A particle in a convex octagon

The vertices are A(0, 0), B(5, 0), C(9, 1), D(9, 2), E(8, 8), F(5, 8), G(2, 7) and H(0, 5). Bound the lowest eigenvalue λ of the continuum −∇² with hard walls.

Bounds are rounded outwards (lower ones down, upper ones up), and mean energies are rounded up. Gaps and errors come from the printed bounds.

Each side has a linear function d that vanishes on it, and a point's distance from it is d/|∇d|.

side | function | length | value at (4, 4) | length/distance
AB | d₁ = y | 5 | 4 | 5/4
BC | d₂ = 4y + 5 − x | √17 | 17 | 1
CD | d₃ = 9 − x | 1 | 5 | 1/5
DE | d₄ = 56 − 6x − y | √37 | 28 | 37/28
EF | d₅ = 8 − y | 3 | 4 | 3/4
FG | d₆ = x + 19 − 3y | √10 | 11 | 10/11
GH | d₇ = x + 5 − y | 2√2 | 5 | 4/5
HA | d₈ = x | 5 | 4 | 5/4

The area is S = 61.5, the perimeter P = 30.197, and the last column adds up to Q = 7.4805. As 19d₂ + d₄ + 25d₆ = 626, the inradius is R ≤ 626/(19√17 + √37 + 25√10) ≤ 3.830. With j = 2.4048255… the first zero of J₀, the classical inequalities for convex regions give:

name | inequality | bound
Hersch | λ ≥ (π/2R)² | 0.1682
Makai | λ ≥ (πP/4S)² | 0.1487
Faber–Krahn | λ ≥ πj²/S | 0.2954
Pólya–Szegő | λ ≤ j²Q/2S | 0.3518
Pólya | λ ≤ (πP/2S)² | 0.5949

Next, |∇ψ|² = (1/10)(∂xψ − 3∂yψ)² + (1/10)(3∂xψ + ∂yψ)². The longest chords in these directions are (32/13)×(1, −3) (between F and (97/13, 8/13)) and (56/19)×(3, 1) (between A and (168/19, 56/19)). On a chord t×v, the squared derivative along v costs at least π²/t², so λ ≥ π²(169/10240 + 361/31360) ≥ 0.2765.

Barta's bound is the infimum of −∇²φ/φ for a positive φ. With φ = d₁^0.3 d₂^0.7 d₃^0.1 d₄^0.9 d₅^0.2 d₆^0.8 d₇^0.1 d₈^0.9 that ratio is

0.21/d₁² + 3.57/d₂² + 0.09/d₃² + 3.33/d₄² + 0.16/d₅² + 1.6/d₆² + 0.18/d₇² + 0.09/d₈² − 1.68/(d₁d₂) + 0.54/(d₁d₄) + 0.12/(d₁d₅) + 1.44/(d₁d₆) + 0.06/(d₁d₇) − 0.14/(d₂d₃) − 2.52/(d₂d₄) + 1.12/(d₂d₅) + 14.56/(d₂d₆) + 0.7/(d₂d₇) + 1.26/(d₂d₈) − 1.08/(d₃d₄) + 0.16/(d₃d₆) + 0.02/(d₃d₇) + 0.18/(d₃d₈) − 0.36/(d₄d₅) + 4.32/(d₄d₆) + 0.9/(d₄d₇) + 9.72/(d₄d₈) − 0.96/(d₅d₆) − 0.04/(d₅d₇) − 0.64/(d₆d₇) − 1.44/(d₆d₈) − 0.18/(d₇d₈).

Exact Bernstein coefficients on 18 triangles show it to be at least 0.237. At (3.9, 4.4), where d = (4.4, 18.7, 5.1, 28.2, 3.6, 9.7, 4.5, 3.9), it is 0.2378. This bound is below Faber–Krahn's.

Crouzeix–Raviart elements prove λ₂ ≥ 0.715, so Temple's bound is mean − variance/(0.715 − mean). The trial states are d₁d₂d₃d₄d₅d₆d₇d₈ times a polynomial. The mean energy and variance below belong to the polynomial that is best for Temple, and Rayleigh's upper bound has its own.

degree | terms | mean | variance | Temple | Rayleigh | gap/Rayleigh | time
0 | 1 | 0.3833 | 0.135 | no bound | 0.3833 | – | 9 ms
1 | 3 | 0.3724 | 0.12095 | 0.0193 | 0.3696 | 95% | 8 ms
2 | 6 | 0.3542 | 0.11188 | 0.0441 | 0.3359 | 87% | 10 ms
4 | 15 | 0.3546 | 0.0972 | 0.0848 | 0.3231 | 74% | 20 ms
6 | 28 | 0.3514 | 0.08296 | 0.1232 | 0.3187 | 61% | 30 ms
8 | 45 | 0.3486 | 0.07066 | 0.1557 | 0.3171 | 51% | 50 ms

Lehmann–Goerisch with 1106 quintic finite-element functions gives 0.3157123 ≤ λ ≤ 0.3157127. Measured from the latter, Temple's error at degree 8 is about 120 times Rayleigh's. At D, with 170.5°, ψ grows as r^1.06, but these polynomials as r².